Building the Kantorovich potential of three electrons on 6 sites of a body-centred cubic lattice

A finite lattice model has three electrons, at most one per site. With coordinates in units of 1/√3, the sites are A (1,1,0), B (0,0,1), C (2,0,1), D (0,2,1), E (2,2,1), F (1,1,2). The Coulomb pair energy 36/r is rounded to w = 36, 31, 22 at squared distances r² = 1, 4/3, 8/3. The mean occupations are ρ = A 0.6, B 0.4, C 0.2, D 0.8, E 0.4, F 0.6. A plan is a mixture of configurations (lists of occupied sites) with these means, and V is the least mean repulsion of any plan. No quantum state with these occupations has less.

The pair energies are
   B  C  D  E  F
A 36 36 36 36 31
B    31 31 22 36
C       22 31 36
D          31 36
E             36

Given any potential u on the sites, call a configuration's repulsion minus its sum of u its net energy. If c is the lowest of the 20 net energies, averaging gives V ≥ c + Σ u_i ρ_i. Start from the Hartree potential Σ_{j≠i} w_ij ρ_j, rounded: u = A 83, B 83, C 86, D 72, E 83, F 83. The lowest is BCE, with c = 84 − 83 − 86 − 83 = −168, so V ≥ −168 + 240.8 = 72.8.

If every lowest configuration has at most k electrons in a set S, but ρ(S) > k, raising u on S by δ gains δ(ρ(S) − k), until a fuller configuration ties. Each step scans many sets for an S with a large gain. It lists the configurations that are lowest, then one that ties with them soonest and its present net energy.
1. S = ABDF has ρ = 2.4 but gets 1 from BCE. ABF has 3 there, at 103 − 83 − 83 − 83 = −146, so δ = 22/2 = 11. Now u = (94, 94, 86, 83, 83, 94), c = −179, V ≥ 88.2.
2. S = ACDEF has ρ = 2.6 but gets 2 from ABF, BCD, BCE. ACF has 3 there, at 103 − 94 − 86 − 94 = −171, so δ = 8. Now u = (102, 94, 94, 91, 91, 102), c = −195, V ≥ 93.
3. S = ADE has ρ = 1.8 but gets 1 from ABF, ACF, BCD, BCE. ABE has 2 there, at 94 − 102 − 94 − 91 = −193, so δ = 2. Now u = (104, 94, 94, 93, 93, 102), c = −197, V ≥ 94.6.
4. S = DEF has ρ = 1.8 but gets 1 from ABE, ABF, ACD, ACF, BCD, BCE. ADF has 2 there, at 103 − 104 − 93 − 102 = −196, so δ = 1. Now u = (104, 94, 94, 94, 94, 103), c = −198, V ≥ 95.4.

The lowest configurations can now be mixed into ρ, and such a plan attains the bound:
probability | configuration | repulsion | sum of u
0.4 | ADF | 36 + 31 + 36 = 103 | 301
0.2 | ABF | 36 + 31 + 36 = 103 | 301
0.2 | BDE | 31 + 22 + 31 = 84 | 282
0.2 | CDE | 22 + 31 + 31 = 84 | 282
Hence V = 0.4·103 + 0.2·103 + 0.2·84 + 0.2·84 = 95.4, which is 25.36 below the mean field, Σ_{i<j} w_ij ρ_i ρ_j = 120.76. Relative to that 25.36, the gap was 89% initially, 28% after step 1, 9.5% after step 2 and 3.2% after step 3.

A state with this density exceeds V by its mean net energy above c. The next configurations are BEF (1 above), CDF (1 above), ABC (9 above), ABD (9 above), ACE (9 above) and ADE (9 above). So any state with this density, quantum or classical, whose repulsion is at most 95.5 has at least 90% of its probability on the ten lowest ones.